Magnetization curves of an Ising model on the oblique lattice, with J₁, J₂, J₃, J₄ and J₆

The infinite oblique lattice consists of the integer points (x, y), with metric R² = 3x² + 2xy + 4y². Each site has a spin σ = ±1, and H = Σ J σᵢσⱼ, counting each pair once, with couplings labelled by symmetry class.

class | R² | example | pairs per site
1 | 3 | (0,0) to (1,0) | 1
2 | 4 | (0,0) to (0,1) | 1
3 | 5 | (1,0) to (0,1) | 1
4 | 9 | (0,0) to (1,1) | 1
6 | 15 | (1,0) to (0,2) | 1

Bound the least energy per site E₀ at each magnetization M from 0 to 1, for (J₁, J₂, J₃, J₄, J₆) = (−8, 5, 5, 2, 1), (6, 2, 1, −1, −1), (3, 2, 2, 1, −1), (6, 2, 2, 1, 1) and (6, 1, 1, −2, 2).

With spatial averages M = ⟨σ⟩ and C = ⟨σᵢσⱼ⟩, the energy per site is E = J₁C₁ + J₂C₂ + J₃C₃ + J₄C₄ + J₆C₆. An inequality that holds in every state of a small cluster can be averaged over all the cluster's symmetry images. That makes it a linear constraint on these moments in any configuration, periodic or not. Below, a, b, c, … are the values on a cluster's sites, in order, and brackets give the classes of their pairs. Coexisting domains of two structures attain the chord between their points (M, E). Kanamori's method proves a chord to be E₀ by writing E minus the chord as a sum of nonnegative terms.

For (−8, 5, 5, 2, 1), E = −8C₁ + 5C₂ + 5C₃ + 2C₄ + C₆. A search of periodic cells suggests these structures, with moments (M, C₁, C₂, C₃, C₄, C₆):
I: σ = −1 only where y ≡ 0 mod 2 (2-site cell); (0, 1, −1, −1, −1, 1); E = −19
II: σ = −1 only where y ≡ 0 mod 3 (3-site cell); (1/3, 1, −1/3, −1/3, −1/3, −1/3); E = −37/3
III: σ = +1 everywhere; (1, 1, 1, 1, 1, 1); E = 5

On the pair a (0,0), b (1,1) [in class 4], L₁ = ⟨(1−a)(1−b)⟩ = 1 − 2M + C₄ ≥ 0.
On (1,0), (0,1) [in class 3], L₂ = ⟨(1−a)(1−b)⟩ = 1 − 2M + C₃ ≥ 0.
On (0,0), (0,1) [in class 2], L₃ = ⟨(1−a)(1−b)⟩ = 1 − 2M + C₂ ≥ 0.
On the triangle a (1,0), b (0,1), c (0,2) [bc in class 2; ab in 3; ac in 6], ⟨(a+b+c)²⟩ = 3 + 2C₂ + 2C₃ + 2C₆ ≥ 1, as the sum is odd, so L₄ = 1 + C₂ + C₃ + C₆ ≥ 0.
Chord I–II is exact, as E − (20M − 19) = 2L₁ + 4L₂ + 4L₃ + L₄ + 8(1 − C₁) ≥ 0.
On (1,0), (0,2) [in class 6], L₅ = ⟨(1−a)(1−b)⟩ = 1 − 2M + C₆ ≥ 0.
Chord II–III is exact, as E − (26M − 21) = 2L₁ + 5L₂ + 5L₃ + L₅ + 8(1 − C₁) ≥ 0.

So in a field, with energy E − hM, M = 0 for 0 < h < 20, M = 1/3 for 20 < h < 26 and M = 1 for h > 26. A linear program at fixed M also bounds E₀, starting from the range that the one-site moment leaves each term alone (Fréchet's inequalities). The table gives its bound at the M of I and II as larger clusters are admitted, and the worst gap there, relative to the 19 by which I beats a random arrangement with the same M, which has E = 0.

M | 0 | 1/3 | gap
each term alone (Fréchet) | −21 | −37/3 | 11%
plus L on ≤ 3 sites | −19 | −37/3 | 0

For (6, 2, 1, −1, −1), E = 6C₁ + 2C₂ + C₃ − C₄ − C₆. The candidates are:
IV: σ = −1 only where x + y ≡ 0 mod 2 (2-site cell); (0, −1, −1, 1, 1, −1); E = −7
V: σ = −1 only where x − y ≡ 0 mod 3 (3-site cell); (1/3, −1/3, −1/3, −1/3, 1, 1); E = −5
III: M = 1, E = 7

On (0,0), (1,0) [in class 1], L₆ = ⟨(1−a)(1−b)⟩ = 1 − 2M + C₁ ≥ 0.
On the sites of L₄, (b+c−a)² ≥ 1 gives L₇ = 1 + C₂ − C₃ − C₆ ≥ 0.
On (0,0), (1,0), (1,1) [ab in 1; bc in 2; ac in 4], (a+b−c)² ≥ 1 gives L₈ = 1 + C₁ − C₂ − C₄ ≥ 0.
On (0,0), (1,0), (0,1) [ab in 1; ac in 2; bc in 3], (a+b+c)² ≥ 1 gives L₉ = 1 + C₁ + C₂ + C₃ ≥ 0.
Chord IV–V is exact, as E − (6M − 7) = 3L₆ + L₇ + L₈ + 2L₉ ≥ 0.
Chord V–III is exact, as E − (18M − 11) = L₂ + 2L₃ + 6L₆ + (1 − C₄) + (1 − C₆) ≥ 0.
So M = 0 for 0 < h < 6, M = 1/3 for 6 < h < 18 and M = 1 for h > 18. At M = 0 the linear program's bound, with Fréchet's inequalities always kept, drops from −7 to −9 without L₇, −8 without L₈ and −11 without L₉. No other single L matters there.

For (3, 2, 2, 1, −1), E = 3C₁ + 2C₂ + 2C₃ + C₄ − C₆. The candidates are:
VI: σ = −1 only where 2x + y ≡ 0, 1 mod 4 (4-site cell); (0, −1, 0, 0, 0, 1); E = −4
V: M = 1/3, E = −7/3
VII: σ = −1 only where 2x + y ≡ 0 mod 4 (4-site cell); (1/2, 0, 0, 0, 0, 1); E = −1
III: M = 1, E = 7

On the sites of L₄, (a+b−c)² ≥ 1 gives L₁₀ = 1 − C₂ + C₃ − C₆ ≥ 0.
On the parallelogram a (0,0), b (1,0), c (0,1), d (1,1) [ab, cd in 1; ac, bd in 2; bc in 3; ad in 4], ⟨(a+b+c+d−1)²⟩ = 5 − 8M + 4C₁ + 4C₂ + 2C₃ + 2C₄ ≥ 1, so L₁₁ = 2 − 4M + 2C₁ + 2C₂ + C₃ + C₄ ≥ 0.
Chord VI–V is exact, as E − (5M − 4) = (1/4)L₈ + (1/4)L₉ + (1/2)L₁₀ + (5/4)L₁₁ + (1/2)(1 − C₆) ≥ 0.
Chord V–VII is exact, as E − (8M − 5) = L₂ + L₆ + L₁₁ + (1 − C₆) ≥ 0.
Chord VII–III is exact, as E − (16M − 9) = L₁ + 2L₂ + 2L₃ + 3L₆ + (1 − C₆) ≥ 0.
So M = 0 for 0 < h < 5, M = 1/3 for 5 < h < 8, M = 1/2 for 8 < h < 16 and M = 1 for h > 16. At M = 0 the linear program's bound drops from −4 to −21/5 without L₉, −5 without L₁₀ and −5 without L₁₁. No other single L matters there.

For (6, 2, 2, 1, 1), E = 6C₁ + 2C₂ + 2C₃ + C₄ + C₆. The candidates are:
VIII: σ = −1 only where x ≡ 0 mod 2 (2-site cell); (0, −1, 1, −1, −1, −1); E = −8
IX: σ = −1 only at (0,0), with periods (2,0), (0,2) (4-site cell); (1/2, 0, 0, 0, 0, 0); E = 0
III: M = 1, E = 12

Chord VIII–IX is exact, as E − (16M − 8) = L₂ + L₅ + 4L₆ + L₁₁ ≥ 0.
Chord IX–III is exact, as E − (24M − 12) = L₁ + 2L₂ + 2L₃ + L₅ + 6L₆ ≥ 0.
So M = 0 for 0 < h < 16, M = 1/2 for 16 < h < 24 and M = 1 for h > 24.

For (6, 1, 1, −2, 2), E = 6C₁ + C₂ + C₃ − 2C₄ + 2C₆. The candidates are:
IV: M = 0, E = −10
X: σ = −1 only where x − y ≡ 0 mod 4 (4-site cell); (1/2, 0, 0, 0, 1, 0); E = −2
III: M = 1, E = 8

On the parallelogram a (1,−1), b (0,0), c (1,0), d (0,1) [bc in 1; ac, bd in 2; ab, cd in 3; ad in 6], ⟨(a+b+c+d−1)²⟩ = 5 − 8M + 2C₁ + 4C₂ + 4C₃ + 2C₆ ≥ 1, so L₁₂ = 2 − 4M + C₁ + 2C₂ + 2C₃ + C₆ ≥ 0.
Chord IV–X is exact, as E − (16M − 10) = (3/2)L₅ + (11/2)L₆ + (1/2)L₁₂ + 2(1 − C₄) ≥ 0.
Chord X–III is exact, as E − (20M − 12) = L₂ + L₃ + 2L₅ + 6L₆ + 2(1 − C₄) ≥ 0.
So M = 0 for 0 < h < 16, M = 1/2 for 16 < h < 20 and M = 1 for h > 20.

The searches whose results were kept took 0.02 s, with candidate clusters and inequalities already listed.